Ground state of a quantum graph with two independent loops and one Dirichlet end

The wires are AC, AD, BC of length 1; AB, BE, CD, DO of length 3. On each, the Hamiltonian is −d²/dx². At an end marked O, ψ = 0. At the vertices A to E, ψ is continuous and its outgoing slopes add up to zero. Bound the lowest level λ₁.

Bounds are rounded outwards (lower ones down, upper ones up), and the tabulated energies are rounded up. Gaps come from the printed bounds.

The total length is 15, and cutting BE or DO would isolate a part from O, so rearrangement onto an interval with one free end gives λ₁ ≥ π²/900 ≥ 0.0109.

The torsion function w solves −w″ = 1. Its vertex values, named after the vertices, obey Σ(own − neighbour's)/ℓ = Σℓ/2, summed over a vertex's wires, of lengths ℓ:

14A − 2B − 6C − 6D = 15
−2A + 10B − 6C − 2E = 21
−6A − 6B + 14C − 2D = 15
−6A − 2C + 10D = 21
−2B + 2E = 9

So (A, B, C, D, E) = (379, 424, 399, 324, 460)/8.

wire | ℓ | w, with x from the first end | maximum | ∫w | ∫w²
AB | 3 | 379/8 + 27x/8 − x²/2 | 53 at B | 2445/16 | 7792.1
AC | 1 | 379/8 + 3x − x²/2 | 399/8 at C | 1169/24 | 2373.0
AD | 1 | 379/8 − 51x/8 − x²/2 | 379/8 at A | 2113/48 | 1941.8
BC | 1 | 53 − 21x/8 − x²/2 | 53 at B | 2473/48 | 2655.2
BE | 3 | 53 + 3x − x²/2 | 115/2 at E | 168 | 9413.4
CD | 3 | 399/8 − 13x/8 − x²/2 | 399/8 at C | 2205/16 | 6353.1
DO | 3 | 81/2 − 12x − x²/2 | 81/2 at D | 63 | 1733.4

For a positive function, the least value of −w″/w is a lower bound (Barta), so λ₁ ≥ 1/max w ≥ 0.01739. As a trial state, w gives λ₁ ≤ ∫w/∫w² ≈ 665.88/32262, at most 0.02064.

A bound on λ₂ comes from the trace of the Green function. Between vertices it is the inverse R of the conductance matrix, and 24R has the lower triangle

A: 91
B: 88 112
C: 87 96 99
D: 72 72 72 72
E: 88 112 96 72 184

Setting ψ = 0 at all vertices lowers no level, and reduces Σ1/λₙ by T = Σℓ(Rᵤᵤ + Rᵤᵥ + Rᵥᵥ)/3 = (873 + 277 + 235 + 307 + 1224 + 729 + 216)/72 = 429/8. It leaves the lowest levels π²/9 and π²/9. So 1/λ₁ ≤ T + 9/π², or λ₁ ≥ 0.01833, and 1/λ₂ ≤ T + 18/π² − 1/0.02064, or λ₂ ≥ 0.142.

With more digits, the energy of w is 665.875/32262.0 ≈ 0.0206396, and its variance is 15/32262.0 − 0.0206396² ≈ 3.90×10⁻⁵. Temple's bound is 0.0206396 − 3.90×10⁻⁵/(0.142 − 0.0206396), so λ₁ ≥ 0.02031, above Barta's 0.01739. Each further step solves −v″ = w and replaces w by v. The table gives its energy and variance, and Temple's bound both with λ₂ ≥ 0.142 and with λ₂ ≥ 0.234, which an exact count of levels proves.

step | upper | variance | lower, with 0.142 | with 0.234 | smaller gap/upper | time so far
1 | 0.02064 | 3.90×10⁻⁵ | 0.02031 | 0.02045 | 0.92% | <1 ms
2 | 0.02058178 | 6.7×10⁻⁸ | 0.02058122 | 0.02058146 | 0.0016% | 1 ms
3 | 0.02058150822 | 4.32×10⁻¹⁰ | 0.0205815046 | 0.0205815061 | 1.0×10⁻⁵% | 2 ms